An exciton in a polarizable monolayer in a magnetic field

The Rytova–Keldysh attraction with screening length r₀ = 2 is v = ∫₀^∞ e^(−t) dt/√(r² + 4t²). In excitonic units the relative motion in the continuum plane has H = −½∇² + V, with V = −v + 0.125r² for equal masses and zero pseudomomentum in a field B = 1. Enclose E, the lowest level with angular momentum m = 2.

Bounds are rounded outwards (lower ones down, upper ones up), and coefficients so as to lower each tangent and raise the parabola. Gaps and percentages come from the printed numbers.

On radial functions, with measure r dr, H = −½(d²/dr² + (1/r)d/dr) + 2/r² + V. Near 0, v ≈ 0.5 ln(2.246/r) + 0.25r, and far out v ≈ 1/r − 4/r³. Since V ≥ −1/r, the Coulomb level with no nodes, n = 5/2, gives E ≥ −1²/(2·2.5²) = −2/25. V is convex in 1/r, so it lies above its tangent at r = 2.1, 1.552 − 2.869/r. Hence E ≥ 1.552 − 2.869²/(2·2.5²) ≥ 0.893. V is concave in r², so it lies below the parabola −0.4669 + 0.1489r² that touches at r = 2.3. Its frequency is ω = √0.2978, so E ≤ −0.4669 + 3ω ≤ 1.1703.

The positive function ψ = r² (r + 23)^(299) exp(−13.074r) has
  Hψ/ψ = V − 85.464738 + 0.185/r + 3941.626/(r + 23) − 44551/(r + 23)².
Interval arithmetic shows that this exceeds 1.12 everywhere, so by Barta's theorem E does too.
Some values, each from the unrounded v:
r | r·v | V | tangent | parabola | Hψ/ψ
0.07 | 0.123 | −1.75 | −39.4 | −0.466 | 2.58
0.2 | 0.251 | −1.25 | −12.8 | −0.461 | 1.34
0.6 | 0.470 | −0.738 | −3.23 | −0.413 | 1.13
1 | 0.592 | −0.467 | −1.32 | −0.318 | 1.14
2 | 0.755 | 0.123 | 0.118 | 0.129 | 1.13
3 | 0.835 | 0.847 | 0.596 | 0.873 | 1.14
6 | 0.930 | 4.34 | 1.07 | 4.89 | 1.86
10 | 0.968 | 12.4 | 1.27 | 14.4 | 5.49

Temple's E ≥ ⟨H⟩ − variance/(ρ − ⟨H⟩) needs a floor ρ under all but one level of m = 2. The tangent at r = 2.6, with n = 7/2, gives 2.461 − 5.01²/(2·3.5²) ≥ 1.436. Counting nodes in a staircase below V gives ρ = 2.14. The trial φ = r² (1 + 1.7r)exp(−1.7r) has Hφ = r² (8.67 − 2.4565r)exp(−1.7r) + Vφ, so ⟨H⟩ ≈ 0.8670 − 0.3778 + 0.7007 = 1.1899, the first term being kinetic, with variance 0.127. Subtracting 0.127/0.950 gives E ≥ 1.05.

Lehmann's and Ritz's bounds from r² (1 + αr)exp(−αr), with a geometric sequence of α chosen afresh in each row. The moments (uncertified) are Ritz's, and the variance is that of the mixture with the highest Temple bound. Gaps are relative to the last ⟨v⟩.
functions | first α | ratio | ⟨r⟩ | ⟨v⟩ | variance | lower | upper | gap/⟨v⟩ | seconds, given the α
1 | 1.7 | – | 2.22 | 0.378 | 0.13 | 1.05 | 1.19 | 0.38 | 0.005
2 | 2 | 1.2 | 2.25 | 0.367 | 0.039 | 1.117 | 1.153 | 0.098 | 0.006
3 | 2.3 | 1.2 | 2.22 | 0.369 | 0.027 | 1.128 | 1.146 | 0.049 | 0.007
5 | 2 | 1.2 | 2.24 | 0.367 | 0.013 | 1.1359 | 1.1422 | 0.017 | 0.01
8 | 2 | 1.2 | 2.25 | 0.366 | 2.6e-4 | 1.14043 | 1.14065 | 6.0e-4 | 0.02
12 | 1 | 1.2 | 2.25 | 0.366 | 4.2e-5 | 1.140584 | 1.140612 | 7.7e-5 | 0.02
17 | 0.6 | 1.2 | 2.25 | 0.366 | 1.3e-6 | 1.1406072 | 1.1406085 | 3.6e-6 | 0.02

So 1.1406072 ≤ E ≤ 1.1406085. Half of the variance comes from r < 1.2 with one function, and from r < 6.7 with 17. Relative to ⟨v⟩, the earlier lower bounds fall short of the best upper one by 333% (Coulomb), 68% (tangent) and 5.6% (Barta).

Varying B:
B | tangent | parabola | lower | upper
0.35 | 0.1947 | 0.3032 | 0.27832 | 0.27833
0.7 | 0.561 | 0.7606 | 0.73278 | 0.73280
1 | 0.893 | 1.1703 | 1.14060 | 1.14061
1.4 | 1.35 | 1.728 | 1.69711 | 1.69714
2.8 | 2.999 | 3.733 | 3.69644 | 3.69661